A waveguide of width 4 with two bulges

x | 0 | 2 | 5 | 7 | 8 | 10 | 14 | 16 | 18 | 21
ceiling | 4 | 6 | 6 | 6 | 4 | 5 | 4 | 3 | −1 | 0
floor | 0 | 0 | 0 | −1 | 0 | −2 | −3 | −2 | −3 | −4

Two hard walls run straight between these heights, and level beyond them. Bound the eigenvalues λₙ of −∇² below the continuum.

Bounds are rounded outwards (lower ones down, upper ones up), and all levels with the potential V are rounded down. Gaps and percentages come from the printed numbers.

The continuum's edge is π²/16 = 0.6168503. A cross-section of width w costs at least V = π²/w², so the lowest level of −f″ + Vf is a lower bound. Trial states f(x) times the local transverse ground state instead see W = V + (π²(a² + ab + b²)/3 + (a − b)²/4)/w², where a and b are the floor's and ceiling's slopes. So every level of −f″ + Wf is an upper bound (Born–Huang).

x | w | a, b | Ww²
0 to 2 | 4 to 6 | 0, 1 | 4π²/3 + 1/4 = 13.41
2 to 5 | 6 | 0, 0 | π² = 9.870
5 to 7 | 6 to 7 | −1/2, 0 | 13π²/12 + 1/16 = 10.75
7 to 8 | 7 to 4 | 1, −2 | 2π² + 9/4 = 21.99
8 to 10 | 4 to 7 | −1, 1/2 | 5π²/4 + 9/16 = 12.90
10 to 14 | 7 | −1/4, −1/4 | 17π²/16 = 10.49
14 to 16 | 7 to 5 | 1/2, −1/2 | 13π²/12 + 1/4 = 10.94
16 to 18 | 5 to 2 | −1/2, −2 | 11π²/4 + 9/16 = 27.70
18 to 21 | 2 to 4 | −1/3, 1/3 | 28π²/27 + 1/9 = 10.35

At the energy edge − κ², the solution that decays on the left starts with f′/f = κ. By Sturm, a level lies lower exactly if f has a node or ends with f′/f < −κ. In unit steps, integrate with each step's least V at κ = 0.61, and with its largest W at κ = 0.49. The integration carries unrounded values.

to x | w there | least V | f′/f | largest W | f′/f
1 | 5 | 0.395 | 0.476 | 0.838 | 0.625
2 | 6 | 0.274 | 0.343 | 0.536 | 0.487
3 | 6 | 0.274 | 0.278 | 0.274 | 0.253
4 | 6 | 0.274 | 0.241 | 0.274 | 0.116
5 | 6 | 0.274 | 0.218 | 0.274 | 0.009
6 | 13/2 | 0.234 | 0.170 | 0.299 | −0.070
7 | 7 | 0.201 | 0.107 | 0.255 | −0.213
8 | 4 | 0.201 | 0.057 | 1.374 | 0.653
9 | 11/2 | 0.326 | 0.129 | 0.806 | 0.655
10 | 7 | 0.201 | 0.075 | 0.426 | 0.428
11 | 7 | 0.201 | 0.029 | 0.214 | 0.176
12 | 7 | 0.201 | −0.014 | 0.214 | 0.003
13 | 7 | 0.201 | −0.059 | 0.214 | −0.168
14 | 7 | 0.201 | −0.110 | 0.214 | −0.414
15 | 6 | 0.201 | −0.173 | 0.304 | −0.850
16 | 5 | 0.274 | −0.174 | 0.438 | −4.7
17 | 7/2 | 0.395 | −0.037 | 2.262 | node
18 | 2 | 0.806 | 0.453 | 6.926 | –
19 | 8/3 | 1.388 | 0.972 | 2.587 | –
20 | 10/3 | 0.888 | 0.834 | 1.455 | –
21 | 4 | 0.617 | 0.668 | 0.931 | –

The first ends above −0.61 with no node, so no level is below 0.2447. The second has a node, so λ₁ ≤ 0.3768. These and finer steps give these levels, where with V only the first is a bound:

step | levels with V | with W
1 | 0.2546, 0.3445, 0.4817 | 0.3669, 0.4362
1/4 | 0.2784, 0.3596, 0.5203 | 0.3427, 0.4096
1/32 | 0.2859, 0.3646, 0.5337 | 0.3358, 0.4033

Cutting off a lead 1.5 widths down with a Robin wall of coefficient κ leaves a tail that costs at least its threshold minus κ². So λₙ is at least the smaller of that and the cut region's n-th level, which finite elements bound by Lehmann–Goerisch. The same functions, with tails that decay at the rate κ, give upper bounds. Binding is the edge minus the upper bound.

n | κ | lower | upper | binding/edge | gap/binding
1 | 0.5427 | 0.322161 | 0.322165 | 47.8% | 0.0014%
2 | 0.4762 | 0.390035 | 0.390037 | 36.8% | 0.00088%
3 | 0.1766 | 0.585610 | 0.585622 | 5.06% | 0.038%

Neumann cuts at x = 0 and 21 leave level 4 at or above 0.7147, so exactly three levels lie below the edge. Of the binding energies of the first three, in steps of 1/32, V gives 112%, 111% and 266%, and W gives 95%, 94% and nothing.